4 fermions (3 up, 1 down) with Coulomb and linear forces in 2D

In the 2D continuum (ħ = 1), 4 fermions (3 up, 1 down) have H = Σ pᵢ²/2 + Σ (−1/rᵢⱼ + 5rᵢⱼ), with 6 pairs. Bound the lowest energy E at zero total momentum.

Final and intermediate bounds are rounded outwards (lower ones down, upper ones up), with their coefficients rounded in the safe direction. Gaps come from the printed numbers.

1. Hall and Post's identity. At zero total momentum Σ pᵢ² = Σ (pᵢ − pⱼ)²/4, so H is 1/2 of a sum over pairs of h = −∇² − 2/r + 10r. Total spin at least 1 makes at least 3·4·2/8 + 1 = 4 of the 6 pairs triplets on average, and those are odd in r. Odd levels lie higher, so that least number is the worst case.

2. A Coulomb envelope. Positive powers of r are convex in 1/r, so they lie above their tangents, and −∇² − g/r ≥ −g²/(2ℓ + 1)² at angular momentum ℓ.
Touching at r = 0.2, h ≥ −∇² + 4 − 2.4/r ≥ 4 − 2.4²/1 = −1.76 for even pairs.
Touching at r = 0.7, h ≥ −∇² + 14 − 6.9/r ≥ 14 − 6.9²/9 = 8.71 for odd pairs.
So E ≥ (−1.76) + 2·8.71 = 15.66.

3. Local energies. If φu > 0 and Q = r(h − ε)(φu)/φ ≥ 0, then h ≥ ε at that angular momentum, by Barta's inequality. The polynomial u is the series solution of Q = 0, cut off and rounded down.
Even pairs are lowest at ℓ = 0.
ε = −0.5, φ = exp(−3.5r): Q = −ru″ − (1 − 7r)u′ + (1.5 − 11.75r + 10r²)u.
Then u = 1 + 1.5r gives Q ≥ r − 7.63r² + 15r³ ≥ 0, as 7.63² ≤ 4·15.
ε = −0.14, φ = exp(−4.5r): Q = −ru″ − (1 − 9r)u′ + (2.5 − 20.11r + 10r²)u.
Then u = 1 + 2.5r + 2.16r² gives Q ≥ 4.005r² − 18.44r³ + 21.6r⁴ ≥ 0, as 18.44² ≤ 4·4.005·21.6.
ε = −0.05, φ = exp(−5.2r): Q = −ru″ − (1 − 10.4r)u′ + (3.2 − 26.99r + 10r²)u.
Then u = 1 + 3.2r + 4.13r² + 2.52r³ gives Q ≥ 0.01r + 0.072r² + 7.219r³ − 26.72r⁴ + 25.2r⁵ ≥ 0, as 26.72² ≤ 4·7.219·25.2.
Odd pairs are lowest at ℓ = 1.
ε = 9.5, φ = r·exp(−3r): Q = −ru″ − (3 − 6r)u′ + (7 − 18.5r + 10r²)u.
Then u = 1 + 2.33r gives Q ≥ 0.01 + 11.79r − 33.11r² + 23.3r³ ≥ 0, as 33.11² ≤ 4·11.79·23.3.
ε = 9.9, φ = r·exp(−3.7r): Q = −ru″ − (3 − 7.4r)u′ + (9.1 − 23.59r + 10r²)u.
Then u = 1 + 3.03r + 3.30r² gives Q ≥ 0.01 + 0.005r + 17.39r² − 47.55r³ + 33r⁴ ≥ 0, as 47.55² ≤ 4·17.39·33.
ε = 10.18, φ = r·exp(−4.4r): Q = −ru″ − (3 − 8.8r)u′ + (11.2 − 29.54r + 10r²)u.
Then u = 1 + 3.73r + 5.63r² + 4.13r³ gives Q ≥ 0.01 + 0.02r + 0.0098r² + 26.27r³ − 65.71r⁴ + 41.3r⁵ ≥ 0, as 65.71² ≤ 4·26.27·41.3.
The first polynomials give E ≥ (−0.5) + 2·9.5 = 18.5, and the last E ≥ (−0.05) + 2·10.18 = 20.31.

4. A trial state. Fill the unit oscillator's orbitals, labelled by right and left circular quanta: (0,0) (1,0) (0,1) for spin up; (0,0) for spin down. The pair distribution follows from the form factors ⟨a|e^(ik·r)|b⟩, quoted without e^(−x/2), where x = k²/2. Each mode contributes the Laguerre polynomial Lₙ(y) on the diagonal, and the squared modulus (m!/n!)y^(n−m)[Lₘ^(n−m)(y)]² between m < n quanta, with y = x/2. The squared form factors between different orbitals are x/2 for (0,0)(1,0), (0,0)(0,1); x²/4 for (1,0)(0,1).
The diagonal form factors sum to 4 − x, whose square is 16 − 8x + x².
Exchange removes the sum of all squared moduli, 3 + x² (spin up) and 1 (spin down).
Halving the rest, Σ⟨e^(ik·rᵢⱼ)⟩ = (6 − 4x)e^(−x). By Fourier transformation, xʲe^(−x) adds to ⟨rˢ⟩ the Gaussian's value times (−s/2)(1 − s/2)…(j − 1 − s/2).
In Σ⟨1/rᵢⱼ⟩ the powers of x count as 1, 1/2 times √(π/2), which gives (6 − 2)·√(π/2) ≥ 5.0132.
In Σ⟨rᵢⱼ⟩ the powers of x count as 1, −1/2 times √(π/2), which gives (6 + 2)·√(π/2) ≤ 10.027.
No particle can lose a quantum, so the centre of mass is in its ground state, and the relative motion has the oscillator energy 2 + 3 = 5, half of it kinetic.

5. The upper bound. Stretching that state by t gives ⟨H⟩ ≤ 5/(2t²) − 5.0132/t + 50.135t. At t = 0.39, E ≤ 23.14.

Result: 20.31 ≤ E ≤ 23.14. Relative to the trial state's kinetic energy, (5/2)/0.39² ≈ 16.4, the gaps are 45.6% (Coulomb envelope), 28.3% (first polynomial) and 17.3% (last polynomial). The pair's numerical solution, which guided each ε, would give 20.95 (uncertified).

Second case. 4 fermions (3 up, 1 down) have H = Σ pᵢ²/2 + Σ (−1/rᵢⱼ + 12rᵢⱼ), with 6 pairs.

1. Hall and Post's identity. At zero total momentum Σ pᵢ² = Σ (pᵢ − pⱼ)²/4, so H is 1/2 of a sum over pairs of h = −∇² − 2/r + 24r. Total spin at least 1 makes at least 3·4·2/8 + 1 = 4 of the 6 pairs triplets on average, and those are odd in r.

2. A Coulomb envelope.
Touching at r = 0.18, h ≥ −∇² + 8.64 − 2.7776/r ≥ 8.64 − 2.7776²/1 ≥ 0.924 for even pairs.
Touching at r = 0.52, h ≥ −∇² + 24.96 − 8.4896/r ≥ 24.96 − 8.4896²/9 ≥ 16.951 for odd pairs.
So E ≥ 0.924 + 2·16.951 ≥ 34.82.

3. Local energies.
Even pairs are lowest at ℓ = 0.
ε = 3.4, φ = exp(−4.3r): Q = −ru″ − (1 − 8.6r)u′ + (2.3 − 21.89r + 24r²)u.
Then u = 1 + 2.3r gives Q ≥ 3.18r − 26.4r² + 55.2r³ ≥ 0, as 26.4² ≤ 4·3.18·55.2.
ε = 4.1, φ = exp(−5.5r): Q = −ru″ − (1 − 11r)u′ + (3.5 − 34.35r + 24r²)u.
Then u = 1 + 3.5r + 4.1r² gives Q ≥ 8.32r² − 56.9r³ + 98.4r⁴ ≥ 0, as 56.9² ≤ 4·8.32·98.4.
ε = 4.30, φ = exp(−6.4r): Q = −ru″ − (1 − 12.8r)u′ + (4.4 − 45.26r + 24r²)u.
Then u = 1 + 4.4r + 7.60r² + 5.87r³ gives Q ≥ 0.02r + 0.026r² + 12.86r³ − 83.28r⁴ + 140.8r⁵ ≥ 0, as 83.28² ≤ 4·12.86·140.8.
Odd pairs are lowest at ℓ = 1.
ε = 18.3, φ = r·exp(−4r): Q = −ru″ − (3 − 8r)u′ + (10 − 34.3r + 24r²)u.
Then u = 1 + 3.33r gives Q ≥ 0.01 + 25.64r − 90.22r² + 79.92r³ ≥ 0, as 90.22² ≤ 4·25.64·79.92.
ε = 19.1, φ = r·exp(−5r): Q = −ru″ − (3 − 10r)u′ + (13 − 44.1r + 24r²)u.
Then u = 1 + 4.33r + 6.93r² gives Q ≥ 0.01 + 0.05r + 61.73r² − 201.7r³ + 166.3r⁴ ≥ 0, as 201.7² ≤ 4·61.73·166.3.
ε = 19.5, φ = r·exp(−5.8r): Q = −ru″ − (3 − 11.6r)u′ + (15.4 − 53.14r + 24r²)u.
Then u = 1 + 5.13r + 10.6r² + 10.7r³ gives Q ≥ 0.01 + 0.57r + 0.0518r² + 96.97r³ − 314.2r⁴ + 256.8r⁵ ≥ 0, as 314.2² ≤ 4·96.97·256.8.
The first polynomials give E ≥ 3.4 + 2·18.3 = 40, and the last E ≥ 4.30 + 2·19.5 = 43.3.

4. A trial state. As in the last case.

5. The upper bound. Stretching that state by t gives ⟨H⟩ ≤ 5/(2t²) − 5.0132/t + 120.33t. At t = 0.31, E ≤ 47.15.

Result: 43.3 ≤ E ≤ 47.15. Relative to the trial state's kinetic energy, (5/2)/0.31² ≈ 26.0, the gaps are 47.4% (Coulomb envelope), 27.5% (first polynomial) and 14.8% (last polynomial). The pair's numerical solution would give 44.72 (uncertified).